Stretching zero-point energy of chlorophosphine

Consider the 3 bonds of chlorophosphine (SMILES PCl), leaving out all other motion: 1 is P–Cl (2.086 Å, a = 1.51 Å⁻¹); 2 and 3 are P–H (1.420 Å, a = 1.64 Å⁻¹). With Δrᵢ a bond's extension and aᵢ its Morse parameter, let xᵢ = aᵢΔrᵢ ∈ ℝ, pᵢ = −i∂/∂xᵢ and yᵢ = 1 − exp(−xᵢ). Wilson's kinetic matrix and B3LYP/def2-TZVPP force constants, rounded and without couplings under 0.4%, give symmetric matrices g and f. In cm⁻¹, H = p·gp + y·fy, with

p·gp = 2.34p₁² + 46.5(p₂² + p₃²) − 0.32(p₁p₂ + p₁p₃),
y·fy = 27400y₁² + 30400(y₂² + y₃²) + 550(y₁y₂ + y₁y₃).

Bound its lowest eigenvalue E. All claims are about this model, not about experiment.

Bounds, including any figure marked "at least", are rounded outwards (lower ones down, upper ones up); within lower bounds, ε and d·η/2 are rounded up, and the bonds' energies down, while the full N is shrunk slightly. The percentages below come from the printed numbers.

Uncoupled, each bond would be a Morse oscillator with energy √(gᵢᵢfᵢᵢ) − gᵢᵢ/4, in all 252.62637 + 2·1177.32412 = 2607.27461. Since |2gᵢⱼpᵢpⱼ| ≤ ε(gᵢᵢpᵢ² + gⱼⱼpⱼ²) for ε = |gᵢⱼ|/√(gᵢᵢgⱼⱼ), and likewise for f, paying for the cross terms leaves the shares (0.968, 0.984, 0.984) of the gᵢᵢ and (0.98, 0.99, 0.99) of the fᵢᵢ. So E ≥ 246.05 + 2·1162.04 = 2570.13, and with one quantum in bond 1 the next level is at least 3058.85.

Completing a square with any vector field F(x) gives p·gp ≥ div F − F·g⁻¹F. Take F = N(y − η) for a matrix N with diagonal d, so that div F = Σdᵢ(1 − yᵢ), and put η = f⁻¹d/2. What remains is a quadratic form, and

E ≥ tr N − d·η/2 whenever f − Nᵀg⁻¹N ⪰ 0.

For N = diag(250, 1187.1, 1187.1) that matrix has the pivots 678, 48.8, 6.17, and E ≥ 2624.2 − 23.66. The choice N = √(gf) makes the matrix vanish. Its trace is half the sum of the harmonic frequencies 506.3, 2377.8, 2377.9, which before their rounding is at least 2630.98051. It has d = (253.10, 1188.94, 1188.94) and η = (0.00423, 0.0195, 0.0195), whose unrounded values give d·η/2 ≤ 23.73903. A rounded version that passes the test exactly is N = [253.1, −2.93, −2.93; 5.83, 1188.93, −0.01; 5.83, −0.01, 1188.93], which gives 2607.221.

From above, take the product of exp(−bᵢ(1 − mᵢ)xᵢ + bᵢyᵢ), with b = (108.2, 25.57, 25.57) and means ⟨y⟩ = m = (0.00423, 0.0195, 0.0195). Its energy is 1291.878 (kinetic) + 1291.792 (variances) + 23.700 (m·fm). Ritz's method multiplies it by polynomials in y. Each distance below is to the best opposite bound, 2607.241771 or 2607.241773, relative to the anharmonic correction 23.73903.

method | bound | distance | time
N diagonal | ≥ 2600.54 | 28% | 20 ms
N full (9 entries) | ≥ 2607.24148 | 0.0012% | 4 ms
degree 0 (1 function) | ≤ 2607.37 | 0.54% | 20 ms
degree 2 (10 functions) | ≤ 2607.2437 | 0.0081% | 20 ms
degree 4 (35 functions) | ≤ 2607.241776 | 2.1×10⁻⁵% | 20 ms
degree 6 (84 functions) | ≤ 2607.241773 | 8.4×10⁻⁶% | 20 ms

Temple's inequality, with the variance 0.0002672 at degree 6 and the next level's bound 3058.85, gives E ≥ 2607.241771. That beats the full N. So 2607.241771 ≤ E ≤ 2607.241773 for chlorophosphine, and the uncoupled value is too high by at least 0.032.

Forcing some entries of N to zero, and maximizing its trace again, shows what the 2 kinds of pair with the largest |NᵢⱼNⱼᵢ| are worth; the loss is the fall in the lower bound. Couplings are relative to the geometric mean of the diagonal, and the correlation of the y's is the Ritz state's.

pairs | bonds | in g | in f | correlation | loss
(1,2) (1,3) | P–Cl, P–H | −0.015 | 0.010 | −0.009 | 4.5
(2,3) | P–H, P–H | 0 | 0 | 3×10⁻⁵ | <0.3

For other masses, recalculate the full N, and the Ritz value at degree 6 with b and m adapted to the new g. A deuteron on bond 2 makes g₂₂ = 24.02 and 2278.3932 ≤ E ≤ 2278.3936.

Gaps and ratios use the printed bounds unless stated. Intermediate decimals and uncertified values are each rounded from full precision. The final lower bound is from Temple's inequality. The rounded N that is printed proves less.